Randomly cut springs in a harmonic fcc lattice: the zero-point energy

Atoms of mass 1 (A) and 2 (B) on an infinite fcc lattice with A atoms at the corners of cubes and B atoms on their faces move in three dimensions. A spring along the unit vector d costs ½K(d·(x_i − x_j))², with K = 1 to first neighbours (6 springs per atom). Independently, with probability 1/5, each spring is removed.
Bound the quantum ground-state energy per atom, e, with ħ = 1.

Bounds and ranges, including those in percent, are rounded outwards (lower ends down, upper ends up). Gaps and other percentages come from the printed bounds.

Let ξ = 1 or 0 be the factor on a spring's stiffness, so that ξ_k = ⟨ξᵏ⟩ = 0.8 for every k ≥ 1. With D the force-constant matrix in mass-weighted coordinates, e = ½ tr √D per atom. This is 2.25805 to 2.25867 if every ξ = 1, and 0 if every ξ = 0. It is jointly concave in the ξ's and, as a trace norm, jointly convex in their square roots. By Jensen's inequality, the uniform crystal with ξ = 0.8 gives e ≤ 2.021, and that with ξ = 0.64 = ⟨√ξ⟩² gives e ≥ 1.806. The latter is also the energy of two pure domains, up to rounding.

At most μ₀ = 3 modes per atom can have ω > 0. The moments μ_k = tr Dᵏ per atom are sums over closed walks on the springs. Staying on one has the weight K(1/m_i + 1/m_j), and stepping to another at the same atom ±K/m times the cosine of their angle. Using one spring j times brings a factor ξ_j:
μ₁ = (15/2)ξ₁ = 6
μ₂ = (39/4)ξ₂ + (63/4)ξ₁² = 17.88
μ₃ = (105/8)ξ₃ + (513/8)ξ₁ξ₂ + (417/16)ξ₁³ = 64.884
μ₄ = (291/16)ξ₄ + (477/4)ξ₁ξ₃ + (2055/32)ξ₂² + (3735/16)ξ₁²ξ₂ + (765/32)ξ₁⁴ = 261.282

Now 2e sums ω over the modes, and μ_k sums ω²ᵏ. By Hölder's inequality, e ≤ ½√(μ₀μ₁) ≤ 2.122 and e ≥ ½√(μ₁³/μ₂) ≥ 1.737. Polynomials that are nonnegative for ω ≥ 0 and have no odd power beyond ω, summed over the modes, do better:
(ω − 1)²(ω − 2)²(ω² + 6ω + 11) = ω⁶ − 12ω⁴ + 75ω² − 108ω + 44 ≥ 0, so 216e ≤ 44μ₀ + 75μ₁ − 12μ₂ + μ₃, or e ≤ 2.002.
ω(ω − 1.5)²(ω − 2)²(244ω³ + 1708ω² + 4309ω + 4116) = 244ω⁸ − 3194ω⁶ + 16155.25ω⁴ − 47655ω² + 37044ω ≥ 0, so 74088e ≥ 47655μ₁ − 16155.25μ₂ + 3194μ₃ − 244μ₄, or e ≥ 1.897.

Such polynomials with n double roots need the moments up to μ_2n, and the best roots are Gauss nodes. The moments are exact, from an expansion in the fluctuations of ξ with the listed number of terms.
n | μ_2n/μ_(2n−1) | terms | e ≥ | e ≤ | gap/upper bound | seconds from n − 1 to n
2 | 4.03 | 14268 | 1.913 | 2.002 | 4.4% | 0.03
3 | 4.43 | 309348 | 1.952 | 1.985 | 1.7% | 0.7
In all, 1.952 ≤ e ≤ 1.985.

The random mixture lies 8.0% to 9.9% above two pure domains. At other probabilities, with n = 3:
probability | μ₁ | μ₂ | e ≥ | e ≤ | excess over domains
0.1 | 6.75 | 21.5325 | 2.1052 | 2.1278 | 3.5% to 4.8%
0.25 | 5.625 | 16.171875 | 1.870 | 1.910 | 10.3% to 12.8%
0.5 | 3.75 | 8.8125 | 1.394 | 1.481 | 23.4% to 31.2%
0.75 | 1.875 | 3.421875 | 0.7740 | 0.7892 | 37.0% to 39.9%
0.9 | 0.75 | 1.1325 | 0.32528 | 0.32669 | 44.0% to 44.7%